Torsional levels of difluoroacetyl bromide

Let φ be the O–C–C–H dihedral angle of difluoroacetyl bromide (SMILES O=C(Br)C(F)F). In cm⁻¹, on 2π-periodic functions,

H = −F d²/dφ² + V, F = 0.461, V = 316 − 66 cos φ − 59 cos 2φ − 218 cos 3φ + 27 cos 4φ.

V was fitted to MP2/def2-TZVP energies along a relaxed scan (rms error 2 cm⁻¹), and F to the inverse reduced moment of inertia; the rounded numbers define H. Let E₀ < E₁ < … be the levels whose states are even in φ. Bound the ground level E₀ and the spacings above it, and find what they prove about the shape of difluoroacetyl bromide. All claims are about this model, not about experiment.

Bounds, including derived ones, the tabulated min U and any figure marked "at least", are rounded outwards (lower ones down, upper ones up). Percentages come from the printed numbers.

Between 0° and 180°, V peaks at 68° (533.9) and 180° (568.0). The well at 0° has V = 0.000 and V″ = 1832.00, so its harmonic quantum is √(2·0.461·1832.00) = 41.099 and its harmonic ground level 20.550. The well at 124° has V = 142.341 and V″ = 2103.40, so its harmonic quantum is √(2·0.461·2103.40) = 44.038 and its harmonic ground level 164.360.

For any S(φ), Barta's inequality with exp S gives E₀ ≥ min U, where U = V − 0.461(S″ + S′²). A cosine series S makes U a polynomial in cos φ, whose minimum is checked by Sturm's theorem.

S = 19.6 cos φ gives U ≈ 227.5 − 57.0 cos φ + 29.5 cos 2φ − 218.0 cos 3φ + 27.0 cos 4φ, with the minima 9.0 at 0° and 9.6 at 120°.

S = 26.37 cos φ + 4.44 cos 2φ gives a U with the minima 20.3183 at 6° and 20.3714 at 113°.

S = 26.626372 cos φ + 5.6208675 cos 2φ − 0.5489708 cos 3φ gives a U with the minima 20.361957 at 0°, 20.361957 at 11° and 20.361970 at 101°.

cosines in S | best min U found | distance to the upper bound 20.362054, relative to the zero-point energy 20.4 | time
1 | 9.0 | 56% | 80 ms
2 | 20.318 | 0.22% | 100 ms
3 | 20.361957 | 0.00048% | 200 ms

Excited levels need another argument. Keep cos mφ for m ≤ M. Within the omitted waves H ≥ 0.461m², and only the first 4 of them couple back, so a finite matrix bounds every level from below. That floor passes E₂ only from m ≈ √(164.1/0.461) = 18.9. The upper ends are Ritz values, and the results after this table use M = 42. Rows that would repeat the one above are left out.

M | E₀ | E₂ | time
6 | [−50, 42] | [3, 279] | 8 ms
12 | [1, 22] | [51, 166] | 10 ms
18 | [20.296, 20.389] | [117, 165] | 20 ms
24 | [20.36192, 20.36218] | [164.0541, 164.0558] | 20 ms
30 | [20.362053, 20.362054] | [164.055374, 164.055376] | 20 ms
36 | [20.362053, 20.362054] | [164.055375, 164.055376] | 30 ms

In this table Barta's bound with 3 cosines is passed at M = 30. The lowest harmonic level, 20.550, is too high by at least 0.18.

With E₁ in [100.2624, 100.2625], the spacing E₁ − E₀ is 79.900 to 79.901. The same truncation works in the other sector, where the bounds are subtracted before rounding. Among sin mφ, the lowest level is 40.340 to 40.341 above E₀. E₀ is about 513.5 below the lowest peak, at 68°.

Which levels belong to the well at 124°? A Ritz vector's residual, over the certified distance to the neighbouring levels, bounds the error in any probability (Davis–Kahan), here by 2×10⁻⁶. The weights from 68° to 180°, with its symmetric images, are:

level | energy | weight
E₀ | [20.362053, 20.362054] | ≤ 0.001
E₁ | [100.2624, 100.2625] | ≤ 0.001
E₂ | [164.055375, 164.055376] | ≥ 0.999

So E₂ is the first of these levels to lie mostly in that range, and it is below the well's rim, 533.9. That conformer of difluoroacetyl bromide is 143.69 to 143.70 cm⁻¹ above the ground level. Against the well at 0°, the minima alone would say 142.34, and the harmonic levels 143.81.

Gaps and ratios use the printed bounds unless stated. Intermediate decimals and uncertified values are each rounded from full precision, but the harmonic levels and the differences between wells use the printed ones.